From DQG towards DQG+T1+T2, one inequality at a time: phosphaethyne (HCP) with P–C–H at 120°, (6e, 5o)

The model geometry is linear, with these bond lengths in Å: C–P 1.54; C–H 1.08. From there the angle P–C–H is set to 120°. H is the Coulomb Hamiltonian of 6 electrons in the 5 natural orbitals of a ¹A′ CASSCF/cc-pVDZ solution, with 8 inner orbitals (7 a′, 1 a″) kept full. This finite model is defined by its integrals in double precision, and its lower bounds say nothing about the continuum.

Orbitals (Cs labels; main atomic weights):
1 (a′): on P; P 3s 52%, P 3p 35%
2 (a″): π(C–P); P 3p 52%, C 2p 47%
3 (a′): in-plane π(C–P); C 2p 46%, P 3p 40%
4 (a′): in-plane π*(C–P); P 3p 56%, C 2p 36%
5 (a″): π*(C–P); C 2p 52%, P 3p 48%

The determinant Φ with occupations |22200⟩ lies at −379.0824 hartree. E is H's lowest singlet eigenvalue, in millihartree (mEh) from there, and −E will be called the correlation energy. Starting from the DQG lower bound, how much does each short violated inequality of type T1 or T2 buy?

Energy bounds are rounded outwards (lower ones down, upper ones up). The gaps and percentages that follow come from the printed numbers.

⟨H⟩ is linear in the one- and two-electron density matrices (the moments), so its minimum under conditions that every state obeys is a lower bound, here certified in interval arithmetic. The minimizing moments are called the optimum. With annihilators a, occupations n = a†a and their total N, ⟨B†B⟩ ≥ 0 for any linear combination B of monomials aa (D), a†a† (Q) or a†a (G). For aaa (T1) or a†aa (T2), the three-electron terms cancel in ⟨B†B + BB†⟩ ≥ 0. The moments are spin-invariant, and obey the sum rules ⟨X(N − 6)⟩ = ⟨XS_z⟩ = 0 for X = 1 or a†a.

Full CI (28 ¹A′ functions) gives a state Ψ with the leading weights |22200⟩ 0.895, |22020⟩ 0.041, |21111⟩ 0.030, |20202⟩ 0.023, |20022⟩ 0.0042, |02220⟩ 0.0018 and occupations 1.992, 1.913, 1.876, 0.126, 0.093. Ψ proves E ≤ −83.672 and is numerically exact, so a lower bound's gap to that is its own slack. DQG gives E ≥ −88.61, a gap of 5.9% of the correlation energy, and DQG+T1+T2 gives E ≥ −84.441 (0.92%, in 0.3 s). Each step below finds a few monomials that expose a violation in the last optimum, imposes the condition on all their combinations (a small block of its matrix), and minimizes again. Progress is given as a share of the way from DQG to DQG+T1+T2. Moments are uncertified, and those of the DQG optimum include the occupations 1.988, 1.902, 1.866, 0.141, 0.104.

Step 1. The optimum violates T2 on orbitals 2 [π(C–P)], 3 [in-plane π(C–P)] and 5 [π*(C–P)]. Take B₁ = a†₅↓a₅↑a₂↑ and B₂ = a†₃↓a₃↑a₂↑ (braces are anticommutators).
rounded mean of | Ψ | DQG
{B₁†, B₁} = n₂↑n₅↑(1−n₅↓) + (1−n₂↑)(1−n₅↑)n₅↓ = n₅↓ + n₂↑n₅↑ − n₂↑n₅↓ − n₅↑n₅↓ | 0.006 | 0.004
{B₂†, B₂} = n₂↑n₃↑(1−n₃↓) + (1−n₂↑)(1−n₃↑)n₃↓ | 0.004 | 0.002
{B₁†, B₂} = [n₂↑ + (1−n₂↑)]a†₃↓a†₅↑a₅↓a₃↑ = a†₃↓a†₅↑a₅↓a₃↑ | 0.005 | 0.008
For B = B₁ − B₂, the last column gives ⟨B†B + BB†⟩ = 0.004 + 0.002 − 2×0.008 = −0.010, against 0.000 in Ψ. Then E ≥ −88.28, up by 0.33, and 7.9% of the way.

Step 2. The optimum violates T2 on orbitals 2 [π(C–P)], 3 [in-plane π(C–P)], 4 [in-plane π*(C–P)] and 5 [π*(C–P)]. Take B₁ = a†₄↓a₅↑a₄↑ and B₂ = a†₂↓a₄↑a₃↑.
rounded mean of | Ψ | after step 1
{B₁†, B₁} = n₄↑(1−n₄↓)n₅↑ + (1−n₄↑)n₄↓(1−n₅↑) = n₄↓ − n₄↑n₄↓ + n₄↑n₅↑ − n₄↓n₅↑ | 0.004 | 0.004
{B₂†, B₂} = (1−n₂↓)n₃↑n₄↑ + n₂↓(1−n₃↑)(1−n₄↑) | 0.002 | 0.000
{B₁†, B₂} = −[n₄↑ + (1−n₄↑)]a†₂↓a†₅↑a₄↓a₃↑ = −a†₂↓a†₅↑a₄↓a₃↑ | 0.003 | 0.007
For B = B₁ − B₂, the last column gives ⟨B†B + BB†⟩ = 0.004 + 0.000 − 2×0.007 = −0.010, against 0.000 in Ψ. Then E ≥ −87.97, up by 0.31, and 15% of the way.

Step 3. The optimum violates T2 on orbitals 2 [π(C–P)], 3 [in-plane π(C–P)], 4 [in-plane π*(C–P)] and 5 [π*(C–P)]. Take B₁ = a†₅↓a₄↑a₂↑ and B₂ = a†₂↓a₃↑a₂↑.
rounded mean of | Ψ | after step 2
{B₁†, B₁} = n₂↑n₄↑(1−n₅↓) + (1−n₂↑)(1−n₄↑)n₅↓ = n₅↓ + n₂↑n₄↑ − n₂↑n₅↓ − n₄↑n₅↓ | 0.066 | 0.069
{B₂†, B₂} = n₂↑(1−n₂↓)n₃↑ + (1−n₂↑)n₂↓(1−n₃↑) | 0.004 | 0.003
{B₁†, B₂} = [n₂↑ + (1−n₂↑)]a†₂↓a†₄↑a₅↓a₃↑ = a†₂↓a†₄↑a₅↓a₃↑ | 0.016 | 0.022
In the last column the cross term's size exceeds the Cauchy–Schwarz limit √(0.069×0.003) = 0.014. For B = B₁ − 3B₂, ⟨B†B + BB†⟩ = 0.069 + 9×0.003 − 6×0.022 = −0.036, against 0.006 in Ψ. Then E ≥ −87.71, up by 0.26, and 22% of the way.

Step 4. The optimum violates T2 on orbitals 2 [π(C–P)], 4 [in-plane π*(C–P)] and 5 [π*(C–P)]. Take B₁ = a†₅↓a₄↑a₂↑ and B₂ = a†₄↓a₅↑a₂↑.
rounded mean of | Ψ | after step 3
{B₁†, B₁} = n₂↑n₄↑(1−n₅↓) + (1−n₂↑)(1−n₄↑)n₅↓ = n₅↓ + n₂↑n₄↑ − n₂↑n₅↓ − n₄↑n₅↓ | 0.0661 | 0.0672
{B₂†, B₂} = n₂↑(1−n₄↓)n₅↑ + (1−n₂↑)n₄↓(1−n₅↑) | 0.0037 | −0.0003
{B₁†, B₂} = −[n₂↑ + (1−n₂↑)]a†₄↑a†₄↓a₅↓a₅↑ = −a†₄↑a†₄↓a₅↓a₅↑ | −0.0123 | −0.0120
The last column's −0.0003 for B₂ is already impossible, and the cross term makes it worse. For B = B₁ + 4B₂, ⟨B†B + BB†⟩ = 0.0672 − 16×0.0003 − 8×0.0120 = −0.0336, against 0.0269 in Ψ. Then E ≥ −87.67, up by 0.04, and 23% of the way.

Step 5. The optimum violates T2 on orbitals 2 [π(C–P)], 3 [in-plane π(C–P)], 4 [in-plane π*(C–P)] and 5 [π*(C–P)]. Take B₁ = a†₄↓a₅↑a₃↑ and B₂ = a†₄↓a₄↑a₂↑.
rounded mean of | Ψ | after step 4
{B₁†, B₁} = n₃↑(1−n₄↓)n₅↑ + (1−n₃↑)n₄↓(1−n₅↑) = n₄↓ − n₃↑n₄↓ + n₃↑n₅↑ − n₄↓n₅↑ | 0.0661 | 0.0709
{B₂†, B₂} = n₂↑n₄↑(1−n₄↓) + (1−n₂↑)(1−n₄↑)n₄↓ | 0.0202 | 0.0201
{B₁†, B₂} = [(1−n₄↓) + n₄↓]a†₃↑a†₅↑a₄↑a₂↑ = a†₃↑a†₅↑a₄↑a₂↑ | 0.0355 | 0.0402
In the last column the cross term's size exceeds the Cauchy–Schwarz limit √(0.0709×0.0201) = 0.0378. For B = B₁ − 2B₂, ⟨B†B + BB†⟩ = 0.0709 + 4×0.0201 − 4×0.0402 = −0.0095, against 0.0049 in Ψ. Then E ≥ −87.45, up by 0.22, and 28% of the way.

Step 6. The optimum violates T2 on orbitals 2 [π(C–P)], 3 [in-plane π(C–P)], 4 [in-plane π*(C–P)] and 5 [π*(C–P)]. Take B₁ = a†₂↓a₅↑a₃↑, B₂ = a†₂↓a₄↑a₂↑ and B₃ = a†₃↓a₅↑a₂↑.
rounded mean of | Ψ | after step 5
{B₁†, B₁} = (1−n₂↓)n₃↑n₅↑ + n₂↓(1−n₃↑)(1−n₅↑) = n₂↓ − n₂↓n₃↑ − n₂↓n₅↑ + n₃↑n₅↑ | 0.0643 | 0.0683
{B₂†, B₂} = n₂↑(1−n₂↓)n₄↑ + (1−n₂↑)n₂↓(1−n₄↑) | 0.0203 | 0.0233
{B₃†, B₃} = n₂↑(1−n₃↓)n₅↑ + (1−n₂↑)n₃↓(1−n₅↑) | 0.0021 | 0.0014
{B₁†, B₂} = [(1−n₂↓) + n₂↓]a†₃↑a†₅↑a₄↑a₂↑ = a†₃↑a†₅↑a₄↑a₂↑ | 0.0355 | 0.0402
{B₁†, B₃} = −[n₅↑ + (1−n₅↑)]a†₃↑a†₃↓a₂↓a₂↑ = −a†₃↑a†₃↓a₂↓a₂↑ | −0.0101 | −0.0072
{B₂†, B₃} = −[n₂↑ + (1−n₂↑)]a†₃↓a†₄↑a₅↑a₂↓ = −a†₃↓a†₄↑a₅↑a₂↓ | −0.0057 | −0.0062
For B = B₁ − 2B₂ − 2B₃, the last column gives ⟨B†B + BB†⟩ = 0.0683 + 4×0.0233 + 4×0.0014 − 4×0.0402 + 4×0.0072 − 8×0.0062 = −0.0145, against 0.0067 in Ψ. Then E ≥ −87.36, up by 0.09, and 30% of the way.

Step 7. The optimum violates T2 on orbitals 2 [π(C–P)], 3 [in-plane π(C–P)], 4 [in-plane π*(C–P)] and 5 [π*(C–P)]. Take B₁ = a†₄↓a₅↑a₃↑ and B₂ = a†₃↓a₃↑a₂↑.
rounded mean of | Ψ | after step 6
{B₁†, B₁} = n₃↑(1−n₄↓)n₅↑ + (1−n₃↑)n₄↓(1−n₅↑) = n₄↓ − n₃↑n₄↓ + n₃↑n₅↑ − n₄↓n₅↑ | 0.0661 | 0.0689
{B₂†, B₂} = n₂↑n₃↑(1−n₃↓) + (1−n₂↑)(1−n₃↑)n₃↓ | 0.0045 | 0.0052
{B₁†, B₂} = −[n₃↑ + (1−n₃↑)]a†₃↓a†₅↑a₄↓a₂↑ = −a†₃↓a†₅↑a₄↓a₂↑ | −0.0162 | −0.0210
In the last column the cross term's size exceeds the Cauchy–Schwarz limit √(0.0689×0.0052) = 0.0189. For B = B₁ + 3B₂, ⟨B†B + BB†⟩ = 0.0689 + 9×0.0052 − 6×0.0210 = −0.0103, against 0.0094 in Ψ. Then E ≥ −87.26, up by 0.10, and 32% of the way.

Step 8. The optimum violates T2 on orbitals 1 [on P], 2 [π(C–P)], 3 [in-plane π(C–P)], 4 [in-plane π*(C–P)] and 5 [π*(C–P)]. Take B₁ = a†₅↓a₄↑a₂↑, B₂ = a†₁↓a₅↑a₂↑ and B₃ = a†₂↓a₃↑a₂↑.
rounded mean of | Ψ | after step 7
{B₁†, B₁} = n₂↑n₄↑(1−n₅↓) + (1−n₂↑)(1−n₄↑)n₅↓ = n₅↓ + n₂↑n₄↑ − n₂↑n₅↓ − n₄↑n₅↓ | 0.0661 | 0.0672
{B₂†, B₂} = (1−n₁↓)n₂↑n₅↑ + n₁↓(1−n₂↑)(1−n₅↑) | 0.0054 | 0.0063
{B₃†, B₃} = n₂↑(1−n₂↓)n₃↑ + (1−n₂↑)n₂↓(1−n₃↑) | 0.0045 | 0.0060
{B₁†, B₂} = [n₂↑ + (1−n₂↑)]a†₁↓a†₄↑a₅↓a₅↑ = a†₁↓a†₄↑a₅↓a₅↑ | 0.0001 | −0.0012
{B₁†, B₃} = [n₂↑ + (1−n₂↑)]a†₂↓a†₄↑a₅↓a₃↑ = a†₂↓a†₄↑a₅↓a₃↑ | 0.0162 | 0.0201
{B₂†, B₃} = −[n₂↑ + (1−n₂↑)]a†₂↓a†₅↑a₃↑a₁↓ = −a†₂↓a†₅↑a₃↑a₁↓ | 0.0000 | 0.0033
For B = B₁ + B₂ − 3B₃, the last column gives ⟨B†B + BB†⟩ = 0.0672 + 0.0063 + 9×0.0060 − 2×0.0012 − 6×0.0201 − 6×0.0033 = −0.0153, against 0.0150 in Ψ. Then E ≥ −87.17, up by 0.09, and 35% of the way.

Some later steps, taken in the same way:
step | type | the block's lowest eigenvalue | E ≥ | of the way | gap over −E
10 | T2 | −0.00096 | −87.10 | 36% | 4.1%
15 | T2 | −0.00073 | −86.86 | 42% | 3.8%
20 | T2 | −0.00069 | −86.74 | 45% | 3.7%
30 | T1 | −0.00042 | −86.59 | 48% | 3.5%
40 | T2 | −0.000099 | −86.50 | 51% | 3.4%

At step 10, withdrawing the block of step 1, 2, 3, 4, 5, 6, 7 or 8 would cost 0.29, under 0.01, under 0.01, under 0.01, under 0.01, 0.23, 0.12 or 0.07 mEh. After step 40, the whole matrices still have an eigenvalue of −0.0020 in T1 and −0.0052 in T2.